Onsager's bound for 180 ions in an anisotropic harmonic trap

180 classical point ions move in three dimensions, each of charge q = 1. A pair at distance r has the energy qq′/r, and the trap gives each particle (x² + 2y² + 9z²)/2. Enclose the lowest energy E₀.

Bounds are rounded outwards (lower ones down, upper ones up), and the balanced spring constants down. Gaps come from the printed bounds.

Onsager's idea is to smear each charge over a ball of radius a. By Newton's theorem that can only lower the repulsions, and it adds the self-energy 3q²/(5a). The result is a charged fluid, whose energy is convex in its density, so it can't lie below the fluid's equilibrium.

The fluid. A uniform ellipsoid with charge Q = 180 cancels the trap if its semi-axes have the product 3Q/12 = 45 and its depolarizing factors are 1/12, 1/6 and 3/4. The semi-axes X, Y, Z = 7.88424, 4.80726, 1.18729 balance spring constants of 0.99999, 1.99999, 8.99995, just below the true ones, which keeps the bound valid. Its energy is 0.9Q² R_F(X², Y², Z²) = 29160 × 0.224199 ≈ 6537.64, with Carlson's elliptic integral.

Smearing also raises a particle's trap energy by (6/5)qa². The two costs are least at a³ = (1/4)q, when the ball has the fluid's density, and then total 0.9q²/a. So a = 0.63, and with the unrounded a each particle costs 1.42866. Subtracting 257.16 gives E₀ ≥ 6280.48.

The best of 112 numerical descents gives 6280.48 ≤ E₀ ≤ 6284.63. Smearing adds 14.29 to each of its second moments Σqx², which the table compares with the fluid's.
axis | fluid's edge | farthest particle | fluid's moment | crystal's | smeared crystal's
x | 7.88 | 7.20 | 2238 | 2224 | 2238
y | 4.81 | 4.21 | 832.0 | 816.6 | 830.9
z | 1.19 | 0.78 | 50.75 | 37.00 | 51.29

Overlapping balls account for 14.6% of the gap (uncertified, from unrounded values): 624 pairs within 1.26, the closest at 0.96. The rest is the smeared crystal's energy above the fluid's. Relative to the correlation energy, 253.0, by which the crystal undercuts the 6537.64 of the fluid, the gap is 1.6%. Other shapes, each at its best size, do no better:
smearing | lower bound | gap
hollow spheres | 6267.6 | 6.7%
Gaussian clouds | 6271.7 | 5.1%

By the virial theorem the trap holds a third of E₀, so in any ground state its energy is between 2093.49 and 2094.88.